The one-dimensional soft-Coulomb model of [He–Li–H–H]³⁺

Four electrons on a continuous line repel by w(r) = 1/√(r² + 2.25), in atomic units. Fixed nuclei of charges 2, 3, 1 and 1 at x = −4.25, −1.25, 0.25 and 4.25 attract each with v(x) = −2/√((x + 4.25)² + 2.25) − 3/√((x + 1.25)² + 2.25) − 1/√((x − 0.25)² + 2.25) − 1/√((x − 4.25)² + 2.25). E is the lowest singlet. Nuclear repulsion is not included.

Bounds, including those on v and orbital energies, are rounded outwards (lower ones down, upper ones up). Gaps come from the printed numbers.

Cutting the line at ±12 with Neumann conditions can only lower E, and v ≥ −0.673 outside. With one, two, three or four electrons out there, their repulsion dropped and the rest bounded as below, the energy is at least −6.964 − 0.673 = −7.637, −5.297 − 2 × 0.673 = −6.643, −2.910 − 3 × 0.673 = −4.929 or −4 × 0.673 = −2.692. So a lower bound for |x| < 12 holds on the whole line, up to −7.637.

At the nuclei, v(−4.25) = −4/3 − 3/√11.25 − 1/√22.5 − 1/√74.5 = −2.554, v(−1.25) = −2/√11.25 − 2 − 1/√4.5 − 1/√32.5 = −3.243, v(0.25) = −2/√22.5 − 3/√4.5 − 2/3 − 1/√18.25 = −2.737 and v(4.25) = −2/√74.5 − 3/√32.5 − 1/√18.25 − 2/3 = −1.659. Inside the cuts, orbitals 1 to 4 have energies of at least −2.910, −2.422, −2.057, −1.716. Dropping w gives E ≥ −2 × 2.910 − 2 × 2.422 = −10.664.

A preliminary trial state gives E ≤ −8.23. Bazley's inequality w ≥ P[P(w + c)⁻¹P]⁻¹P − c holds for any projection P and shift c > 0. If P keeps the orbital products with energy under the cutoff −8.23 + 6c, all others stay at or above −8.23, and a finite matrix gives the bound. Projected singly, the pairs in the orbitals (1,1,2,2), even or odd under exchange, would trade means for harmonic means:
pair | number | ⟨w⟩ | 1/⟨1/(w + 0.02)⟩ − 0.02
(1,1) even | 1 | 0.538 | 0.508
(1,2) odd | 3 | 0.434 − 0.062 ≈ 0.372 | 0.343
(1,2) even | 1 | 0.434 + 0.062 ≈ 0.496 | 0.453
(2,2) even | 1 | 0.431 | 0.362
First order is about −10.664 + 0.538 + 3 × 0.372 + 0.496 + 0.431 ≈ −8.083. The cutoff −8.11 keeps 78 singlets and gives −8.236. The best trial state's main configurations in the first eight orbitals have these uncertified weights.
orbitals | energy | in that matrix's lowest state | in the best trial state
(1,1,2,2) | −2 × 2.910 − 2 × 2.422 = −10.664 | 0.7857 | 0.7825
(1,1,2,4) | −2 × 2.910 − 2.422 − 1.716 = −9.958 | 0.1260 | 0.1273
(1,2,2,3) | −2.910 − 2 × 2.422 − 2.057 = −9.811 | 0.0518 | 0.0528
(1,1,3,3) | −2 × 2.910 − 2 × 2.057 = −9.934 | 0.0176 | 0.0178
(1,1,2,3) | −2 × 2.910 − 2.422 − 2.057 = −10.299 | 0.0097 | 0.0098
(1,1,4,4) | −2 × 2.910 − 2 × 1.716 = −9.252 | 0.0017 | 0.0017
(1,2,3,4) | −2.910 − 2.422 − 2.057 − 1.716 = −9.105 | 0.0010 | 0.0011
all others | – | 0.0065 | 0.0070

Rayleigh–Ritz with walls at ±12 gives upper bounds, and gaps are relative to w's effect, 2.43.
c | cutoff | Neumann states | lower | upper | gap | time
0.02 | −8.11 | 78 | −8.2354 | −8.2302 | 0.21% | 60 ms
0.15 | −7.33 | 202 | −8.2324 | −8.2307 | 0.070% | 90 ms
0.3 | −6.43 | 516 | −8.23144 | −8.23089 | 0.023% | 0.20 s
0.5 | −5.23 | 1430 | −8.23111 | −8.23094 | 0.0070% | 1.1 s
So −8.23111 ≤ E ≤ −8.23094. Removing electrons in turn (the least spin is lowest, by Lieb–Mattis) leaves [He–Li–H–H]⁴⁺ in [−6.96338, −6.96325], costing 1.26756 to 1.26786, then [He–Li–H–H]⁵⁺ in [−5.29629, −5.29628], costing 1.66696 to 1.66710, then [He–Li–H–H]⁶⁺ in [−2.90948, −2.90947], costing 2.38680 to 2.38682.

Moving the four nuclei gives:
spacings | nuclear repulsion | that plus E
2, 0.5, 3 | 6.4202 | [−2.93966, −2.93890]
2.5, 1, 3.5 | 5.4217 | [−3.34417, −3.34356]
3, 1.5, 4 | 4.616736 | [−3.61438, −3.61420]
3.5, 2, 4.5 | 3.9848 | [−3.77300, −3.77206]
4.5, 3, 5.5 | 3.0966 | [−3.89819, −3.89734]
The total falls at each step outwards.